The best shape of cluster for the two-orbital Hubbard model on the square lattice at n = 2

Spin-½ electrons move on an infinite two-dimensional lattice. Each site i also has a second orbital, labelled i′. The bond vectors, in the lattice basis, are (1,0), (0,1). Each site has four bonds.

  H = Σ_bonds [−t T_ij − t′ T_i′j′] + Σ_sites [(U/2) q_i² + (U₂/2) q_i′² + ε′ q_i′ + U′ q_i q_i′],

with T_ij = Σ_σ (c†_iσ c_jσ + h.c.) and q_i = n_i − 1. Here t = 1, t′ = 0.2, U = 2, U₂ = 2, ε′ = 2 and U′ = 2. There are n = 2 electrons per site, and e is the ground-state energy per site.

Which of these clusters of four sites gives the highest lower bound on e? Sites are named by position, so 10 is the site at (1,0).
  (a) 01 02 10 11
  (b) 00 01 02 11
  (c) 00 01 10 11

Bounds are rounded outwards (lower ones down, upper ones up), and a tiny safety margin can shift even round values. Gaps come from the printed numbers.

Averaging a ground state over the lattice's symmetries keeps its energy and gives equivalent terms equal means. So if a cluster operator h has the same total coefficient, for each type of term, as one cell of H − μ Σ (q_i + q_i′), then e = ⟨h⟩, which is at least the lowest level λ of h over all sectors of particle number and Sᶻ. Each bound has its own best μ, and a cluster's means refer to a mixture of the lowest states of h with the right density. A cell has two bonds, so with the sites numbered as listed, equal weights are:
cluster | bonds | shape | weight of a bond | of a site
(a) | 12 14 34 | path | 2/3 | 1/4
(b) | 12 23 24 | star | 2/3 | 1/4
(c) | 12 13 24 34 | 4-ring | 1/2 | 1/4

Upper bounds come from trial states. Uncorrelated sites, filled at random so as to minimize just the on-site terms, have energy −2. A Hartree–Fock state with no appreciable local spins and about equal densities on all sites gives e ≤ −2.0669. Separate strips holding 4/5 of the bonds, in matrix-product states of bond dimension 50, give e ≤ −2.0204. A gap is the distance from a lower bound to −2.0669, relative to the energy −2 + 2.0669 = 0.0669 gained over the uncorrelated sites.

Each bound is at its best μ. N lists the particle numbers in one optimal mixture, with uncertified probabilities.
cluster | equal weights | optimized weights | gap | N | seconds
(a) | −3.0472 | −2.8385 | 1153% | 8 | 10
(b) | −3.2298 | −2.8012 | 1098% | 8 | 9
(c) | −2.8091 | −2.8091 | 1109% | 8 | 3

Cluster (b) is best after optimization, while with equal weights (c) is best. More bonds do not settle it: (c) has 4, against 3 in (b). Reweighting helps (b) most, by 0.4286.

The weights of (a), at μ = 1.79, round to
  h = −1.12(T_12 + T_34)/2 − 0.88 T_14 − 0.22(T_1′2′ + T_3′4′)/2 − 0.18 T_1′4′ + 0.97(q_1² + q_4²)/2 + 0.03(q_2² + q_3²)/2 + 0.85(q_1′² + q_4′²)/2 + 0.15(q_2′² + q_3′²)/2 + 1.85(q_1 q_1′ + q_4 q_4′)/2 + 0.15(q_2 q_2′ + q_3 q_3′)/2 + 0.12(q_1′ + q_4′)/2 + 0.09(q_2′ + q_3′)/2 − 1.44(q_1 + q_4)/2 − 0.35(q_2 + q_3)/2.
With 0, 1, 2, … electrons the lowest levels are about 5.58, 2.46, −0.27, −1.38, −2.31, −2.58, −2.76, −2.826, −2.841, −2.832, −2.77, −2.55, −2.30, −1.65, −0.72, 0.68, 2.42. The proved minimum gives e ≥ −2.8406. A separate certificate, not shown, has less rounded coefficients, and its own minimum over all particle numbers gives −2.8385.

For (b), at μ = 1.87, h is the sum over rows of the coefficient times the average of the operators.
operators | equal share | mean at equal shares (uncertified) | optimized coefficient, rounded
q_i², total 1:
  q_1², q_3², q_4² | 3/4 | 0.73 | 0.37
  q_2² | 1/4 | 0.48 | 0.63
q_i′², total 1:
  q_1′², q_3′², q_4′² | 3/4 | 0.74 | 0.4
  q_2′² | 1/4 | 0.41 | 0.6
q_i q_i′, total 2:
  q_1 q_1′, q_3 q_3′, q_4 q_4′ | 3/4 | −0.55 | 0.73
  q_2 q_2′ | 1/4 | −0.10 | 1.27
q_i′, total 0.13:
  q_1′, q_3′, q_4′ | 3/4 | −0.72 | 0.03
  q_2′ | 1/4 | 0.17 | 0.1
q_i, total −1.87:
  q_1, q_3, q_4 | 3/4 | 0.69 | −0.55
  q_2 | 1/4 | −0.08 | −1.32
The terms that leave no choice add −2(T_12 + T_23 + T_24)/3 − 0.4(T_1′2′ + T_2′3′ + T_2′4′)/3.
The levels are about 5.74, 2.09, −0.68, −1.21, −1.75, −2.13, −2.49, −2.69, −2.801, −2.760, −2.67, −2.43, −2.17, −1.60, −0.74, 0.26, 2.26. The proved minimum gives e ≥ −2.8012. Equal weights let ⟨q_2′⟩ exceed ⟨q_1′⟩ by 0.89, and the optimum brings both to about −0.50.

The gap 0.7343 of (b) splits among the terms of H by the difference of their uncertified means:
term | coefficient per site | mean in the bound | in the best trial state | part of the gap
T_ij | −2 | 0.964 | 0.282 | 1.364
T_i′j′ | −0.4 | 0.914 | 0.282 | 0.253
q_i² | 1 | 0.606 | 0.844 | 0.238
q_i′² | 1 | 0.553 | 0.844 | 0.291
q_i q_i′ | 2 | −0.333 | −0.709 | −0.752
q_i′ | 2 | −0.500 | −0.830 | −0.660

Two shapes can share H, each adding its own λ. Pairing (b) with (c) gains nothing at this precision. No other pair was tried.

Result: −2.8012 ≤ e ≤ −2.0669, a gap of 1098%. The lower bound comes from cluster (b), as worked above.

With U, U₂ and U′ set to zero, the optimized bounds become (a) −3.5105, (b) −3.4001 and (c) −3.4001, so now (b) and (c) tie for best.